Frustrating spins 1 on a polyhedron of 10 triangles and 1 quadrilateral

All 8 sites have spin s = 1. H = Σ J Sᵢ·Sⱼ over 17 bonds:
J = 4 on 2–3, 2–4, 2–6, 4–7, 6–7, 7–8
J = 1 on 1–2, 5–7
J = x on 1–4, 1–6, 3–4, 3–6, 3–8, 4–5, 4–8, 5–6, 6–8
As x rises from 0, bound the first point x* at which the ground state's total spin changes.

Bounds are rounded outwards (lower ones down, upper ones up), and the intercepts and slopes of the states' lines are rounded up. Percentages come from the printed bounds.

Write H = A + xB. For x ≤ 0, Lieb–Mattis applies to the sublattices {1,3,4,5,6,8} and {2,7}, of spins 6×1 = 6 and 2×1 = 2, so S = 4. Let E be the lowest energy with S = 4, and F that of the other 8 sectors. Certified diagonalization (<0.1 s) gives, at x = 0:
S | multiplets | energy ≥ | slope ⟨B⟩ ≤
0 | 91 | −29.709 | −0.043
1 | 232 | −30.726 | 2.256
2 | 280 | −31.665 | 4.566
3 | 238 | −32.356 | 6.327
4 | 154 | −33.034 | 8.150
5 | 76 | −22.793 | 7.873
6 | 28 | −9.776 | 7.863
7 | 7 | 6.402 | 8.234
The one sector left out has energy ≥ 25.999.

Split B into solvable pieces, with S(…) summing spins:
  0.5 S(4,6)·S(1,3,5) ≥ −0.5×2×(3 + 1) = −4; likewise S(4,6)·S(1,5,8)
  0.25 S(3,4,8)² ≥ 0; likewise S(3,6,8)²
Pairs in several pieces get their full J: 2×0.5 = 1 on 1–4, 3–4, 3–8 (and pairs equivalent by symmetry). Subtract the squares' s(s+1) terms, 1.5×2 = 3. So B ≥ −2×4 − 3 = −11. By Weyl, F ≥ −32.356 − 11x while E's state at x = 0 gives E ≤ −33.033 + 8.15x, so x* ≥ 0.677/19.15 ≥ 0.0353.

E and F are concave, so they lie above their chords and below their states' lines ⟨A⟩ + x⟨B⟩. The spin holds while one of E's lines is under F's chords, and has changed once one of F's lines is under E's chords. A coarse scan first finds the spin changed at x = 0.5, so start there.
x = 0.5: E ≥ −29.058 with line −32.905 + 7.696x, and F ≥ −29.831 (S = 0) with line −29.559 − 0.542x.
  −33.033 + 8.15x minus F's chord is −0.677 at 0 and 0.873 at 0.5, so x* ≥ 0.5×0.677/1.55 ≥ 0.21.
  −29.559 − 0.542x minus E's chord is 3.475 at 0 and −0.772 at 0.5, so x* ≤ 0.5×3.475/4.247 ≤ 0.41.
x = 0.3: E ≥ −30.621 with line −32.996 + 7.92x, and F ≥ −30.481 (S = 3) with line −32.327 + 6.159x.
  [0, 0.3] is safe: at worst, at 0.3, −30.620 < −30.481.
  −32.996 + 7.92x minus F's chord is −0.139 at 0.3 and 0.795 at 0.5, so x* ≥ 0.3 + 0.2×0.139/0.934 ≥ 0.329.
  −32.327 + 6.159x minus E's chord is 0.1417 at 0.3 and −0.1895 at 0.5, so x* ≤ 0.3 + 0.2×0.1417/0.3312 ≤ 0.386.
x = 0.4: E ≥ −29.834 with line −32.96 + 7.818x, and F ≥ −29.897 (S = 2) with line −31.337 + 3.602x.
  −32.96 + 7.818x minus F's chord is −0.1336 at 0.3 and 0.0642 at 0.4, so x* ≥ 0.3 + 0.1×0.1336/0.1978 ≥ 0.367.
  −32.327 + 6.159x minus E's chord is 0.1417 at 0.3 and −0.0294 at 0.4, so x* ≤ 0.3 + 0.1×0.1417/0.1711 ≤ 0.383.
x = 0.375: E ≥ −30.0293 with line −32.9708 + 7.8443x, and F ≥ −30.0208 (S = 3) with line −32.3077 + 6.0987x.
  [0.3, 0.375] is safe: at worst, at 0.375, −30.029 < −30.021.
  −32.9708 + 7.8443x minus F's chord is −0.0083875 at 0.375 and 0.06392 at 0.4, so x* ≥ 0.375 + 0.025×0.0083875/0.0723075 ≥ 0.3778.
  −32.3077 + 6.0987x minus E's chord is 0.0086125 at 0.375 and −0.03422 at 0.4, so x* ≤ 0.375 + 0.025×0.0086125/0.0428325 ≤ 0.3801.
x = 0.381: E ≥ −29.9822 with line −32.9683 + 7.8379x, and F ≥ −29.9843 (S = 3) with line −32.3057 + 6.0935x.
  −32.9708 + 7.8443x minus F's chord is −0.0083875 at 0.375 and 0.0021783 at 0.381, so x* ≥ 0.375 + 0.006×0.0083875/0.0105658 ≥ 0.3797.
  −32.3077 + 6.0987x minus E's chord is 0.0086125 at 0.375 and −0.0018953 at 0.381, so x* ≤ 0.375 + 0.006×0.0086125/0.0105078 ≤ 0.3800.

So 0.3797 ≤ x* ≤ 0.3800. The width is 0.079% of the lower end, and Weyl's bound reached 9.3% of that end. To first order in x, S = 3 would cross at (−32.356 + 33.034)/(8.15 − 6.327) ≈ 0.372. Classical spins start to cant near 0.418. Further diagonalization finds a ground state with S = 3 at x = 0.381; S = 0 at x = 0.5; S = 1 at x = 1, 1.5 and 2; S = 2 at x = 3 and 5; S = 3 at x = 10.